Delsarte–Yudin and Cohn–Woo three-point bounds for 10 particles on the sphere S² with the long-range repulsion −r

N = 10 classical particles lie on the unit sphere in ℝ³, and r is the chord between two. The energy E sums −r over all 45 pairs, and E₀ is its minimum.

Bounds are rounded outwards (lower ones down, upper ones up). The percentages that pairs and triples leave or close come from the printed bounds.

With t = x·y = 1 − r²/2, a pair has f(t) = −(2 − 2t)^(1/2). The zonal polynomials of S² are P₁ = t, P₂ = (3t² − 1)/2, P₃ = (5t³ − 3t)/2, P₄ = (35t⁴ − 30t² + 3)/8, P₅ = (63t⁵ − 70t³ + 15t)/8, … By the addition theorem, each structure factor S_k = 1 + (1/5) Σ_pairs P_k(t) is a sum of squares. For h = Σ c_k P_k,
E = 50 c₀ − 5 h(1) + Σ_pairs (f − h) + 5 Σ_(k≥1) c_k S_k,
so E₀ ≥ 50 c₀ − 5 h(1) if h ≤ f and c₁, c₂, … ≥ 0.

Where should h touch f? The uniform moments are ⟨t^j⟩ = 0, 1/3, 0, 1/5, 0, … If S₁ to S_m vanished, a particle's 9 partners would have Σ t^j = 10⟨t^j⟩ − 1 = −1, 7/3, −1, 1, −1, … up to j = m. Rule m, the Gauss or Radau quadrature for these sums, puts w partners at each root t of a polynomial. As f's derivatives are nonnegative, its Hermite interpolant there is an h ≤ f. Each has c_k ≥ 0, and proves E₀ ≥ 5 Σ w f. The last column is the rule's own 1 + Σ w P_(m+1)(t), which no real configuration can make negative. All entries are calculated from the unrounded t and w.
m | polynomial | t (w) | f(t) | lower bound | S_(m+1)
1 | 9t + 1 | −1/9 (9) | −1.491 | −67.09 | −3.3
2 | (t + 1)(6t − 1) | −1 (2.14), 1/6 (6.86) | −2.000, −1.291 | −65.692 | −2.8
3 | 9t² + 3t − 2 | −2/3 (4), 1/3 (5) | −1.826, −1.155 | −65.3824 | −0.65
4 | (t + 1)(5t² + t − 1) | −1 (0.56), −0.558 (3.79), 0.358 (4.66) | −2.000, −1.765, −1.133 | −65.3613 | 2.1
At m = 5, 5t³ + 15t² + 3t − 3 has a root outside (−1, 1). Rule 4 has S₆ = 3.6, S₇ = −1.3, S₈ = 0.61, S₉ = 0.67, S₁₀ = 1.4. Imposing S_k ≥ 0 up to k = 18 gives −65.35894.

For an explicit h of degree 4, round the nodes to −1, −0.55, −0.55, 0.35, 0.35 (doubled where h is tangent). Calculated unrounded and shown to 5 decimals, f's divided differences are
order 0: −2, −1.76068, −1.76068, −1.14018, −1.14018
order 1: 0.53182, 0.56796, 0.68945, 0.87706
order 2: 0.08032, 0.13499, 0.20845
order 3: 0.0405, 0.08163
order 4: 0.03047
h = −2 + 0.53182(t + 1) + 0.08032(t + 1)(t + 0.55) + 0.0405(t + 1)(t + 0.55)² + 0.03047(t + 1)(t + 0.55)²(t − 0.35)
= −1.41498 + 0.70737t + 0.1857t² + 0.09381t³ + 0.03047t⁴
= −1.34699 + 0.76366 P₁ + 0.14121 P₂ + 0.03753 P₃ + 0.00696 P₄.
Here f − h = (t + 1)(t + 0.55)²(t − 0.35)² f⁽⁵⁾(ξ)/120 ≥ 0, h(1) = −0.3976 and E₀ ≥ −65.362.

Could real particles follow rule 4? Call its shells A, B, C. The polynomials ℓ_a = Σ ℓ_ak P_k that are 1 on shell a and 0 on the others are 0.2222 + 0.3333 P₁ + 1.1111 P₂, 0.0616 − 1.5851 P₁ − 1.6466 P₂, 0.7162 + 1.2517 P₁ + 0.5355 P₂. Sums of their products would be uniform averages, so a pair in shell c, at t, would carry 10 Σ ℓ_ak ℓ_bk P_k(t)/n_k − ℓ_a(1)δ_bc − ℓ_b(1)δ_ac triangles with the other sides a and b, where n_k = 1, 3, 5 counts harmonics. The table uses the unrounded t and ℓ, and takes each triangle on one of its sides.
ab on c | Gram determinant | count
AA on A | −4 | −0.741
AB on A | −2.428 | 1.409
AC on A | −0.412 | −1.113
BB on A | −1.247 | −2.914
BC on A | −0.04 | 5.291
CC on A | −0.513 | 0.48
BB on B | −0.283 | 1.526
BC on B | 0.472 | 1.687
CC on B | 0.288 | 2.195
CC on C | 0.707 | 1.817
The count is negative for AA on A, AC on A and BB on A. The count is positive, although a negative determinant forbids the triangle, for AB on A, BC on A, CC on A and BB on B.

For three distinct particles x, y, z let u = x·y, v = x·z, p = y·z − uv and q = (1 − u²)(1 − v²). The zonal polynomials of the azimuths about x become Q₀ = 1, Q₁ = p, Q₂ = 2p² − q, Q₃ = 4p³ − 3pq, Q₄ = 8p⁴ − 8p²q + q², Q₅ = 16p⁵ − 20p³q + 5pq², … Averaged over triples, M_k[i, j] = 8⟨u^i v^j Q_k⟩ + ⟨u^(i+j) (1 − u²)^k⟩ is positive semidefinite, by the same addition theorem, and the Gram determinant requires q ≥ p². A semidefinite program adds this up to total degree D, and interval arithmetic verifies its bound.
D | moments | nearest shells t (w) with w > 0.06, uncertified | lower bound | seconds
8 | 40 | …, −0.78 (1.2), −0.64 (0.8), −0.43 (2), 0.12 (0.4), 0.38 (4.2) | −65.35598 | 0.2
10 | 66 | …, −0.76 (1.8), −0.48 (2.1), 0.01 (0.6), 0.29 (1.7), 0.42 (2.6) | −65.35139 | 0.5
12 | 101 | …, −0.63 (2.3), −0.29 (1.1), 0.21 (1.4), 0.4 (3.2), 0.54 (0.1) | −65.350534 | 0.9
14 | 146 | …, −0.46 (1.2), −0.16 (0.6), 0.21 (1.3), 0.39 (2.6), 0.46 (0.7) | −65.349991 | 2.2
16 | 203 | …, −0.55 (0.8), −0.39 (1.2), 0.14 (0.8), 0.22 (0.8), 0.41 (3.1) | −65.3497587 | 7.1
At D = 16 the partners aren't all resolved into sharp shells. Each t is a group's mean, and the rms spread about the means is 0.03.

The best of 1000 numerical descents has, numerically, the point group D4d and 2 kinds of site (8 + 2). Its pairs lie at t = −1 (×1), −0.758 (×8), −0.651 (×4), −0.418 (×8), 0.174 (×8), 0.409 (×8), 0.418 (×8), where f = −2.000, −1.875, −1.817, −1.684, −1.285, −1.087, −1.079 (at the unrounded t). Its verified energy gives −65.3497587 ≤ E₀ ≤ −65.3497403. Random positions average −60.000, so the correlation energy (the amount that the upper bound saves) is 5.350. Pairs alone leave 0.17% of the correlation energy. Triples close 32.2% of that at D = 8, 82.1% at D = 10, 91.4% at D = 12, 97.3% at D = 14 and 99.8% at D = 16, leaving 0.00034%.

At D = 10 the gain over pairs (uncertified) falls to 94% without q ≥ p², 7% without M₁, 30% without M₂ and 70% without M₃. It stays above 95% without any one of M₀, M₄ and M₅. At D = 16, no pair's slack can exceed the gap, so interval bounds on it show that a ground state has every r ≥ 0.65.